Spin-polarized electrons in the n = 0 Landau level at ν = 2/3 with Coulomb repulsion: bounds in the thermodynamic limit

Spin-polarized electrons are restricted to the n = 0 Landau level of the infinite plane, at filling ν = 2/3. In units of the magnetic length ℓ and e²/ℓ, the potential's Fourier transform is 2πf(q)/q with f = 1, the level's form factor is F(q) exp(−q²/4) with F = 1, and a uniform background cancels the q = 0 term. Bound e, the least energy per particle of a translation-invariant state.

Bounds are rounded outwards (lower ones down, upper ones up). Gaps come from the printed numbers.

A full level has the exchange energy −X, with X = ½∫ f F² exp(−q²/2) dq ≈ 0.62666 (rounded up), and uniform Hartree–Fock has e₀ = −νX ≈ −0.4178. Fourier components b_G of the local filling add Σ b_G² U(G)/(2ν), where U is the direct minus the exchange potential. These periodic states (the crystals are triangular), averaged over translations, bound e from above. Each shows its first shells with |b_G| > 0.002, with U at the unrounded G, and r collects the other shells and the rounding.
Stripes of wave number 1.45, G ≈ 1.45, 2.90, 5.80: e₀ + (3/4)·[2·0.276²·(−0.552) + 2·0.138²·(−0.370) + 2·0.069²·(−0.175) + r] ≤ −0.493, with r ≈ −0.001.
Hole crystal, G ≈ 1.56, 2.69, 3.11: e₀ + (3/4)·[6·0.182²·(−0.557) + 6·0.055²·(−0.400) + 6·0.029²·(−0.343) + r] ≤ −0.5075, with r ≈ 7×10⁻⁶.
Two-hole bubbles, G ≈ 1.10, 1.90, 2.20: e₀ + (3/4)·[6·0.172²·(−0.451) + 6·0.013²·(−0.530) + 6·0.021²·(−0.483) + r] ≤ −0.489, with r ≈ −0.014.
Three-hole bubbles, G ≈ 0.90, 1.56, 1.80: e₀ + (3/4)·[6·0.170²·(−0.291) + 6·0.006²·(−0.557) + 6·0.027²·(−0.543) + r] ≤ −0.469, with r ≈ −0.0154.

The pair projector on relative angular momentum m has the Fourier transform 4π L_m(q²) exp(−q²/2), with Laguerre's L_m. A positive-definite interaction costs at least its Hartree energy less its self-energy, which for that projector is ν − (−1)^m per particle. Pairs with even m don't occur, so their energies can be changed freely, and the others can be lowered. So add any pair energies w_m with w_m ≤ 0 for odd m and P(q) = f F² + 2q Σ w_m L_m(q²) ≥ 0 for q ≥ 0. As hole pairs can't be negative, the number of pairs per particle at each odd m is also at least 2(2ν − 1)/ν = 1. Then e ≥ −X − (1/3) Σ_even w_m + (2/3) Σ_odd w_m.
With w₀, …, w₂ = −0.384, −0.048, 0, Σ w_m L_m(x) = −0.432 + 0.048 x, at x = q². An exact root count shows P ≥ 0, with a local minimum of 0.0023 at q ≈ 1.73. So e ≥ −0.62666 + (−1/3)·(−0.384) + (2/3)·(−0.048) ≥ −0.5307.
With w₀, …, w₄ = −0.426, −0.066, −0.011, 0, 0.002, Σ w_m L_m(x) = −0.501 + 0.08 x + 0.001 x²/2! − 0.008 x³/3! + 0.002 x⁴/4!, at x = q². An exact root count shows P ≥ 0, with local minima of 0.0024 at q ≈ 1.59 and 0.0051 at q ≈ 3.02. So e ≥ −0.62666 + (−1/3)·(−0.435) + (2/3)·(−0.066) ≥ −0.5257.

The table gives the best such bound, with w_m to six places, as more m are used, so its rows are separate certificates that can beat the more coarsely rounded working above. It also describes the dual optimum (uncertified): the rings where P = 0, which carry all its structure factor, and its pairs per particle in each channel, which would be 4/3 without correlations.
m ≤ | e ≥ | gap | first rings, q | pairs, m = 1, 3, … | time
0 | −0.6267 | 133% | – | – | 0.1 s
2 | −0.5305 | 26% | 1.73 | 1.00 | 0.1 s
4 | −0.5254 | 20% | 1.59, 3.08 | 1.00, 1.00 | 0.1 s
6 | −0.5254 | 20% | 1.59, 3.08 | 1.00, 1.00, 2.60 | 0.3 s
8 | −0.5254 | 20% | 1.59, 3.08 | 1.00, 1.00, 2.60, 1.23 | 0.2 s
12 | −0.5250 | 20% | 1.57, 2.63, 3.21 | 1.00, 1.07, 2.34, 1.11 | 0.3 s
20 | −0.5248 | 19% | 1.55, 2.24, 2.87 | 1.00, 1.10, 2.24, 1.23 | 0.3 s
32 | −0.5247 | 19% | 1.55, 2.13, 2.58 | 1.00, 1.10, 2.21, 1.25 | 0.9 s
So −0.5247 ≤ e ≤ −0.5075, with the lower bound from the row m ≤ 32, whose own certificate isn't printed. Gaps are shares of e₀ − (−0.5075) = 0.0897, and include the trial state's error.

Other fillings, with m ≤ 20:
ν | e ≥ | e ≤ | best state tried
1/6 | −0.3097 | −0.2985 | electron crystal
1/4 | −0.3728 | −0.3511 | electron crystal
1/3 | −0.4228 | −0.3884 | electron crystal
2/5 | −0.4559 | −0.4121 | electron crystal
1/2 | −0.4974 | −0.4433 | electron crystal